⁹¹Nb in the f5/2–p3/2–p1/2–g9/2 shell model with a contact force, spin 5/2

⁹¹Nb is modelled as 13 protons outside an inert ⁷⁸Ni core, in the finite basis of the orbits 0f5/2, 1p3/2, 1p1/2 and 0g9/2 at ε = 0, 1.1, 2.5 and 4 MeV. They interact only through the contact force −C b³ δ(r₁ − r₂), for oscillator orbitals of length b, with C = 50 MeV. Bound E, the lowest of the 3,185 levels with spin I = 5/2 and either parity.

Bounds are rounded outwards (lower ones down, upper ones up). Gaps come from the printed numbers, and each set of other percentages is rounded to sum to 100%, counting any unlisted rest.

Some diagonal elements of the interaction V, in MeV:
p3/2–p3/2, J = 0, 2: −1.80, −0.36
p3/2–p1/2, J = 1, 2: 0, −0.72
p3/2–g9/2, J = 3…6: −0.61, 0, −0.19, 0
p1/2–p1/2, J = 0: −0.90
p1/2–g9/2, J = 4, 5: 0, −0.29
g9/2–g9/2, J = 0, 2, 4, 6, 8: −2.39, −0.58, −0.30, −0.18, −0.10
Between J = 0 pairs in f5/2, p3/2, p1/2, g9/2, V ≈ [−1.82, −0.84, −0.59, −1.96; −0.84, −1.80, −1.27, −1.01; −0.59, −1.27, −0.90, −0.71; −1.96, −1.01, −0.71, −2.39].

Average over all determinants of (f5/2)⁶ (p3/2)⁴ (p1/2)² (g9/2)¹. Pair counts times means of the unrounded V are 15·(−0.3648) for f5/2–f5/2, 24·(−0.1711) for f5/2–p3/2, 12·(−0.1711) for f5/2–p1/2, 6·(−0.2533) for f5/2–g9/2, 6·(−0.6002) for p3/2–p3/2, 8·(−0.4502) for p3/2–p1/2, 4·(−0.1591) for p3/2–g9/2, 1·(−0.9003) for p1/2–p1/2 and 2·(−0.1591) for p1/2–g9/2. With Σε = 13.4, this centroid, taken without regard to spin, is −8.81.

H is the sum over 78 pairs of V + (ε₁ + ε₂)/12, whose lowest eigenvalues are at least −4.815 (J = 0⁺), −1.383 (J = 0⁺), −1.379 (J = 2⁺), −0.533 (J = 2⁺) and −0.531 (J = 4⁺). So E ≥ 78·(−4.815) ≥ −375.57. By Sasaki's bound one pair state holds at most (13 − 1)/2 = 6 pairs, so filling the multiplets gives E ≥ 6·(−4.815) + 6·(−1.383) + 30·(−1.379) + 30·(−0.533) + 6·(−0.531) ≥ −97.74.

Minimizing ⟨H⟩ over two-body density matrices that obey necessary conditions gives a lower bound. Coupled to good angular momentum, the matrix has 65 entries, with ⟨I²⟩ = 35/4 (which fixes the spin only on average). D, Q and G require ⟨O†O⟩ ≥ 0 for O = aa, a†a† and a†a, and T1 and T2 require ⟨O†O + OO†⟩ ≥ 0 for a†a†a† and a†a†a, in blocks labelled by the rank and parity of O. Where a row's optimum clearly violates a block not yet imposed, one is named.
conditions | blocks, largest size | E ≥ | gap | violated eigenvalue | time
D | 13, 6 | −237.65 | 4470% | G(1⁺): −12 | 50 ms
DQ | 26, 6 | −98.24 | 1758% | G(1⁺): −3.6 | 70 ms
DG | 29, 9 | −13.13 | 102% | Q(0⁺): −0.28 | 0.1 s
DQG | 42, 9 | −12.25 | 85% | T2(11/2⁺): −0.027 | 0.1 s
+T1 | 63, 16 | −12.19 | 84% | T2(5/2⁺): −0.023 | 0.3 s
+T2 | 88, 50 | −11.84 | 77% | – | 2 s
From above, diagonalization in the better parity sector (16,763 states, 3 s) gives −7.88. So −11.84 ≤ E ≤ −7.88 MeV, with the lower bound from the +T2 row, whose own certificate isn't printed. Gaps to that upper bound are shares of 5.14 MeV, the depth of V's lowest eigenvalue.

In the trial state, the DQG certificate's squares make up its gap of 4.37 MeV (G 86%, Q 14%, D under 1%). Of its 16 G blocks, these matter most. Listed, from unrounded values, are the lowest eigenvalue at the DQ optimum, the MeV lost if the block is dropped, its squares' value in the trial state, and the main transitions in its leading square.
block | eigenvalue | loss | value | transitions
(1⁺) | −3.58 | 2.6 | 1.49 | 47% f5/2→f5/2, 14% p3/2→f5/2, 13% f5/2→p3/2
(3⁺) | −3.42 | 0.42 | 1.11 | 52% f5/2→f5/2, 21% p1/2→f5/2, 7% f5/2→p1/2
(2⁻) | −1.07 | 0.30 | 0.22 | 93% g9/2→f5/2, 7% f5/2→g9/2
(4⁻) | −1.55 | 0.12 | 0.13 | 45% g9/2→p1/2, 32% g9/2→f5/2, 15% g9/2→p3/2
(3⁻) | −1.52 | 0.12 | 0.11 | 55% g9/2→p3/2, 39% g9/2→f5/2, 4% p3/2→g9/2
(5⁻) | −1.55 | 0.045 | 0.06 | 59% g9/2→f5/2, 29% g9/2→p1/2, 5% g9/2→p3/2
(2⁺) | −3.49 | 0.040 | 0.51 | 26% p3/2→f5/2, 25% f5/2→p3/2, 18% p1/2→p3/2
(5⁺) | −1.74 | 0.019 | 0.11 | 100% g9/2→g9/2

The orbits' occupations (uncertified), and the number of pairs in the fullest J = 0 state:
optimum | f5/2 | p3/2 | p1/2 | g9/2 | pairs
DQ | 4.51 | 2.04 | 0.98 | 5.47 | 23.06
DQG | 5.61 | 3.72 | 1.70 | 1.98 | 1.85
+T1 | 5.59 | 3.70 | 1.66 | 2.04 | 1.92
+T2 | 5.67 | 3.75 | 1.72 | 1.86 | 1.74
diagonalization | 4.86 | 3.81 | 1.77 | 2.56 | 1.66

The lowest level of each of these spins, with the same H, has these two lower bounds and upper bound:
I | DQG | +T2 | E ≤
1/2 | −12.41 | −12.06 | −9.64
3/2 | −12.35 | −11.98 | −8.45
5/2 | −12.25 | −11.84 | −7.88
7/2 | −12.12 | −11.63 | −6.70
9/2 | −11.94 | −11.33 | −10.20
11/2 | −11.67 | −10.93 | −6.52
13/2 | −11.30 | −10.43 | −6.85
These figures can't order I = 1/2, 3/2, 5/2, 7/2, 11/2 or 13/2 against I = 9/2. A mixture of the I = 1/2 and 9/2 trial states has the same ⟨I²⟩ as I = 5/2 and an energy of at most −9.82, so no further positivity condition could lift that spin's bound above that energy.